Seven quantum particles joined as a network of 15 bonds: bounds from springs

Seven distinguishable particles of mass 1 move in the three-dimensional continuum at zero total momentum. They are bonded along 12, 13, 15, 16, 17, 23, 24, 25, 26, 34, 35, 36, 45, 46, 56, and H = Σpᵢ²/2mᵢ + Σ_bonds v(r), with ħ = 1. Bound the ground-state energy E for v = ln r and v = r⁴.

Bounds are rounded outwards (lower ones down, upper ones up), and the constants in their formulas in the safe direction. Percentages come from the printed numbers.

If the kinetic energy is at least Σap², with each p conjugate to its bond, then E is at least the sum of the lowest levels e(a) of ap² + v. The naive split divides each particle's 1/2m equally among its bonds. Any springs kr²/2 on the bonds give a split that wastes nothing: if their ground state has ⟨r²⟩ = (3/2)D on a bond, then a = kD²/2 and p = Σₗ⟨rₗ·r⟩pₗ/⟨r²⟩ (optimized Hall–Post). In the tables D, a and e are rounded down in turn, and sums count each bond of a row. For k = 1 the normal modes' z = ω² solve (z − 6)³(z³ − 12z² + 40z − 28) = 0, and are 0.949, 4.52, 6, 6, 6, 6.53, so Σω = ΣD ≈ 13.00.
bonds | naive a | D | a
12, 13, 15, 16 | 1/10 + 1/10 = 1/5 | 0.84252 | 0.35491
17 | 1/10 + 1/2 = 3/5 | 1.28677 | 0.82788
23, 25, 26, 35, 36, 56 | 1/10 + 1/10 = 1/5 | 0.81649 | 0.33332
24, 34, 45, 46 | 1/10 + 1/8 = 9/40 | 0.86204 | 0.37155

For v = ln r, scaling gives e(a) ≥ 1.04433 + (ln a)/2. The best springs obey k ∝ 1/D, solved by iteration (0.09 s) and rounded.
bond | naive e | e at k = 1 | tuned k | D | a | e
12 (×4) | 0.2396 | 0.5263 | 0.95 | 0.86788 | 0.35777 | 0.5303
17 | 0.7889 | 0.9498 | 0.44 | 1.88041 | 0.77790 | 0.9187
23 (×6) | 0.2396 | 0.4950 | 1 | 0.82478 | 0.34013 | 0.5051
24 (×4) | 0.2985 | 0.5492 | 0.93 | 0.88577 | 0.36483 | 0.5401
Summing over bonds gives E ≥ 4.3789 (naive), 8.2218 (k = 1) and 8.2309 (tuned k). Parabolas α + 0.654 kr²/2 that touch v lie above it, so envelope theory gives Σα + (3/2)Σω ≤ −3.6569 + 18.5538 × √0.654, and E ≤ 11.3477. A Gaussian with variances sD has ⟨H⟩ ≤ 4.6385/s + 7.5 ln s + 4.6842, so E ≤ 8.5804 at s = 0.618. Write it as exp(−ρ²/4s). Any function of this hyperradius ρ sees at most −1.0308∇² + 15 ln ρ − 16.569 in 18 dimensions, the operator that reproduces those terms, so E ≤ 8.5116.
Thus 8.2309 ≤ E ≤ 8.5116. Relative to ⟨T⟩ = 7.5, the three splits fall short by 55%, 3.9% and 3.7%, and the envelope misses by 38%. Tuning the springs closes 3% of the gap left at k = 1.

For v = r⁴, scaling gives e(a) ≥ 3.79967 a^(2/3). The best springs obey k ∝ D, solved by iteration (0.07 s) and rounded.
bond | naive e | e at k = 1 | tuned k | D | a | e
12 (×4) | 1.299 | 1.90469 | 0.75 | 0.97119 | 0.35370 | 1.90036
17 | 2.703 | 3.35009 | 1 | 1.30119 | 0.84654 | 3.40025
23 (×6) | 1.299 | 1.82664 | 0.73 | 0.95022 | 0.32956 | 1.81287
24 (×4) | 1.405 | 1.96377 | 0.76 | 0.99392 | 0.37539 | 1.97727
Summing over bonds gives E ≥ 21.313 (naive), 29.78377 (k = 1) and 29.78799 (tuned k). Parabolas α + 3.94 kr²/2 that touch v lie below it, so envelope theory gives Σα + (3/2)Σω ≥ −8.498 + 17.097 × √3.94, and E ≥ 25.438. A Gaussian with variances sD has ⟨H⟩ ≤ 4.2744/s + 222.53 s², so E ≤ 30.164 at s = 0.213. Functions of its hyperradius see at most −0.94987∇² + 0.61814 ρ⁴ in 18 dimensions, so E ≤ 30.065.
Thus 29.78799 ≤ E ≤ 30.065. Relative to the best upper bound, the three splits fall short by 29%, 0.94% and 0.92%, and the envelope misses by 15%. Tuning the springs closes 2% of the gap left at k = 1.